Making a bootstrap see the offset charge of a loop of three Josephson junctions

Superconducting islands 1 and 2 and the ground, 0, are joined by the junctions 1–0, 1–2 (flux phase π) and 2–0 (two pairs at a time). A junction of the default area, 1, has capacitance C and Josephson energy 0.5, in units of e²/2C. A further capacitance C joins 1–2. H = 4(n − g)ᵀc⁻¹(n − g) + V, where c is the capacitance matrix in units of C, nⱼ = −i ∂/∂φⱼ counts Cooper pairs, with no cut-off, the offset charges are g = (0.3, 0.5), and
  V = −0.5 cos φ₁ + 0.5 cos(φ₁ − φ₂) − 0.5 cos 2φ₂.
Bound the ground energy E₀.

Bounds, including those on the charging energy, ε and the shift, are rounded outwards (lower ones down, upper ones up). Gaps and percentages come from the printed numbers.

Here c = [3, −2; −2, 3], so the charging energy at g = 0 is 2.4n₁² + 3.2n₁n₂ + 2.4n₂². With the offsets it is 2.4n₁² + 3.2n₁n₂ + 2.4n₂² − 3.04n₁ − 3.36n₂ + 1.296. With uⱼ = exp(iφⱼ), n − g has the same commutators as n, so squares alone can't prove more than the ground energy at g = 0. But charges are integers, which makes each of these products P nonnegative:
  n₁(n₁ − 1), n₂(n₂ − 1), (n₁ + n₂)(n₁ + n₂ − 1), (n₁ − n₂)(n₁ − n₂ + 1)

Subtracting
  0.1n₁(n₁ − 1) + 0.7n₂(n₂ − 1) + 0.3(n₁ + n₂)(n₁ + n₂ − 1)
leaves the charging energy 2n₁² + 2.6n₁n₂ + 1.4n₂² − 2.64n₁ − 2.36n₂ + 1.296, which is at least 0.2379 for all real n. Its offset can only raise the energy, so E₀ ≥ 0.2379 + min ε, where ε is the local energy of any exp F under 2n₁² + 2.6n₁n₂ + 1.4n₂² + V. Take
  F = 0.16 cos φ₁ − 0.44 cos(φ₁ − φ₂) + 0.09 cos 2φ₂
  ∂₁F = −0.16 sin φ₁ + 0.44 sin(φ₁ − φ₂)
  ∂₂F = −0.44 sin(φ₁ − φ₂) − 0.18 sin 2φ₂
  ε = −0.12572 − 0.18 cos φ₁ + 0.04928 cos φ₂ + 0.0256 cos 2φ₁ + 0.00792 cos(φ₁ + φ₂) + 0.148 cos(φ₁ − φ₂) + 0.004 cos 2φ₂ − 0.04928 cos(2φ₁ − φ₂) + 0.03744 cos(φ₁ + 2φ₂) − 0.03744 cos(φ₁ − 2φ₂) + 0.07744 cos(2φ₁ − 2φ₂) − 0.00792 cos(φ₁ − 3φ₂) + 0.02268 cos 4φ₂
A sum of squares proves ε ≥ −0.44, so E₀ ≥ −0.2021. With more harmonics,
  F = 0.18 cos φ₁ − 0.07 cos φ₂ − 0.55 cos(φ₁ − φ₂) + 0.08 cos 2φ₂ + 0.01 cos(2φ₁ − φ₂) − 0.02 cos(2φ₁ − 2φ₂)
  ε = −0.1756 − 0.1356 cos φ₁ − 0.01242 cos φ₂ + 0.0322 cos 2φ₁ − 0.00758 cos(φ₁ + φ₂) + 0.05392 cos(φ₁ − φ₂) − 0.04857 cos 2φ₂ + 0.00192 cos(2φ₁ + φ₂) − 0.02758 cos(2φ₁ − φ₂) + 0.03744 cos(φ₁ + 2φ₂) − 0.02855 cos(φ₁ − 2φ₂) − 0.01568 cos 3φ₂ + 0.00486 cos(3φ₁ − φ₂) + 0.05784 cos(2φ₁ − 2φ₂) − 0.0088 cos(φ₁ − 3φ₂) + 0.01792 cos 4φ₂ − 0.01329 cos(3φ₁ − 2φ₂) − 0.00164 cos(2φ₁ − 3φ₂) + 0.00021 cos(4φ₁ − 2φ₂) + 0.0176 cos(3φ₁ − 3φ₂) − 0.00064 cos(2φ₁ − 4φ₂) − 0.0006 cos(4φ₁ − 3φ₂) + 0.00064 cos(4φ₁ − 4φ₂)
Now ε ≥ −0.34, so E₀ ≥ −0.1021. On the charge states (−1, 1), (0, 0), (0, 1), (1, 0), (1, 1),
  H = [2.576, 0.25, −0.25, 0, 0; 0.25, 1.296, 0, −0.25, 0; −0.25, 0, 0.336, 0.25, −0.25; 0, −0.25, 0.25, 0.656, 0; 0, 0, −0.25, 0, 2.896],
and the vector (0.12, −0.15, 1, −0.56, 0.09) gives E₀ ≤ 0.144.

Level L imposes ⟨O†O⟩ ≥ 0 on products of up to L of V's exponentials, or up to L − 1 and one charge, and ⟨O†PO⟩ ≥ 0 on products of up to L − 1. The duals are checked exactly. The gap is the distance to the best upper bound, relative to the shift E₀(g) − E₀(0) ≈ 0.244.

L | free moments | lower bound without P | with P | gap | seconds
1 | 23 | −0.32 | −0.20 | 1.2 | 0.03
2 | 138 | −0.1423 | 0.0986 | 0.021 | 1

A trial state with all |nⱼ| ≤ 15 gives E₀ ≤ 0.1038. At g = 0, the last bound without P and a similar trial state put E₀(0) in [−0.1423, −0.1407], so the shift lies in [0.2393, 0.2461]. At level 2 the heaviest term with P is about 0.62 O†PO, with P = (n₁ + n₂)(n₁ + n₂ − 1) and O ≈ 1 − 0.1u₁ − 0.2u₁u₂⁻¹ + 0.1u₁⁻¹u₂, rounded to tenths and without any smaller terms.

kept at level 2 (selected cases) | lower bound | part of the full gain
no P | −0.1423 | 0%
only ⟨P⟩ ≥ 0 | 0.0147 | 65.2%
only single islands' P | 0.0408 | 76.0%
only P = n₁(n₁ − 1) | −0.0526 | 37.2%
only P = n₂(n₂ − 1) | 0.0330 | 72.8%
only P = (n₁ + n₂)(n₁ + n₂ − 1) | −0.0702 | 29.9%
everything | 0.0986 | 100%

The last optimum without P has ⟨n⟩ = g, and its least ⟨P⟩ is ⟨n₂(n₂ − 1)⟩ = −0.20, which no integer charge allows.

As the first offset varies:

g₁ | E₀, from level 2 and a trial state
0 | [0.258, 0.301]
0.1 | [0.225, 0.245]
0.2 | [0.1547, 0.1632]
0.4 | [0.0666, 0.0707]